Completing the square for He₂H₂⁵⁺ as a disphenoid

Nuclei 1,2 (charge 1) are at height z = 0.75, 0.75 from the z axis, at azimuths 0° and 180°; nuclei 3,4 (charge 2) are at height z = −0.75, 0.75 from the z axis, at azimuths 90° and 270°. They are held fixed. An electron in ℝ³, at distances r₁, …, r₄ from them, has H = −½Δ − 1/r₁ − 1/r₂ − 2/r₃ − 2/r₄ in atomic units. We bound its ground energy E from below by an inequality that holds point by point.

Bounds are rounded outwards (lower ones down, upper ones up), and the proved floor on W also leaves a small margin. Gaps, and the percentages of them closed, come from the printed numbers.

For any real vector field F, ‖∇ψ + Fψ‖² ≥ 0 shows that E is at least the infimum of W = V + ½div F − ½|F|², V being H's potential. With unit vectors uᵢ pointing away from the nuclei, div uᵢ = 2/rᵢ. So F = u₁ + u₂ + 2u₃ + 2u₄ cancels V exactly, but reaches |F| = 6 far away and proves only E ≥ −18.

The point group C₂v makes the sites within {1,2} and {3,4} equivalent. The distances are
site | to 1 | to 2 | to 3 | to 4
1 | 0 | 1.5 | 1.84 | 1.84
3 | 1.84 | 1.84 | 0 | 1.5

Keep those cusps but let F = Σ fᵢuᵢ weaken with tᵢ = rᵢ/(rᵢ + 1.5). Then V + ½div F = Σ [(fᵢ − Zᵢ)/rᵢ + ½uᵢ·∇fᵢ], Zᵢ being the charges. Tuning the coefficients, and then searching among round ones nearby, gives
f₁ = 1 − 2t₁ − 2t₁² + 2t₁t₂ + 0.5t₁(t₃+t₄),
f₃ = 2 − 3t₃ − 4.5t₃² + 1.5t₃(t₁+t₂) + 4t₃t₄,
and the others by symmetry. Far away every t is 1, so Σ fᵢ = 2×0 + 2×1.5 = 3 and W = −4.5. At some nearer points, in floating point, with W from the two rounded columns before it:
point | all tᵢ | all fᵢ | V + ½div F | ½F² | W
centroid | 0.41 0.41 0.41 0.41 | 0.34 0.34 1.19 1.19 | −4.391 | 0.711 | −5.102
midway 1–2 | 0.33 0.33 0.53 0.53 | 0.51 0.51 0.80 0.80 | −4.066 | 1.037 | −5.103
midway 3–4 | 0.53 0.53 0.33 0.33 | 0.12 0.12 1.47 1.47 | −4.075 | 0.023 | −4.098
midway 1–3 | 0.38 0.48 0.38 0.48 | 0.48 0.14 1.44 0.86 | −3.930 | 1.001 | −4.931
1.5 beyond 1, seen from the centroid | 0.50 0.65 0.68 0.68 | 0.49 −0.05 0.90 0.90 | −1.438 | 2.388 | −3.826
At a nucleus W stays finite, but can depend on the direction of approach: −4.51 ± 0.62 at 1 and −4.34 ± 0.28 at 3. The lowest value that a search finds is −5.128, at the distances 0.051, 1.5, 1.9, 1.9 from the nuclei. Points prove nothing between them, so interval arithmetic covers space, up to symmetry, with about 30000 boxes, and proves W ≥ −5.14 in all of them and beyond. Hence E ≥ −5.14.

W is concave in the coefficients, so tuning them is a convex problem. The proved floors below come from unrounded coefficients, tuned with a penalty on their size and a margin far away to spare boxes; the last column is the optimum without those, on sample points and uncertified. If ten million boxes give no proof, the penalty is raised, and the table counts only the last try. Gaps are measured from the top of −4.823 ≤ E ≤ −4.812, which 15 Sturmian shells give in 3.4 s.
terms in fᵢ | coefficients | E ≥ | gap/(−E) | boxes | time | optimum
tᵢ | 2 | −8.66 | 80% | 2000 | 0.4 s | −8.60
up to tᵢ² | 4 | −7.4 | 54% | 4000 | 0.2 s | −7.29
up to tᵢ⁴ | 8 | −5.58 | 16% | 40000 | 0.4 s | −5.55
up to tᵢ², tᵢtⱼ | 8 | −5.09 | 5.8% | 50000 | 0.7 s | −5.07
up to tᵢ³, tᵢtⱼ | 10 | −5.07 | 5.4% | 60000 | 0.9 s | −5.06
up to tᵢ⁴, tᵢtⱼ, tᵢ²tⱼ, tᵢtⱼ² | 20 | −4.891 | 1.6% | 500000 | 6.1 s | −4.889

From the optimum −7.29, two more powers of tᵢ close 70% of the gap, and the products tᵢtⱼ instead close 90%. Leaving out one product and its symmetric partners lowers the optimum −5.07 to −5.62 for t₁t₃ (1.84 apart), −5.55 for t₃t₄ (1.5 apart) and −5.15 for t₁t₂ (1.5 apart).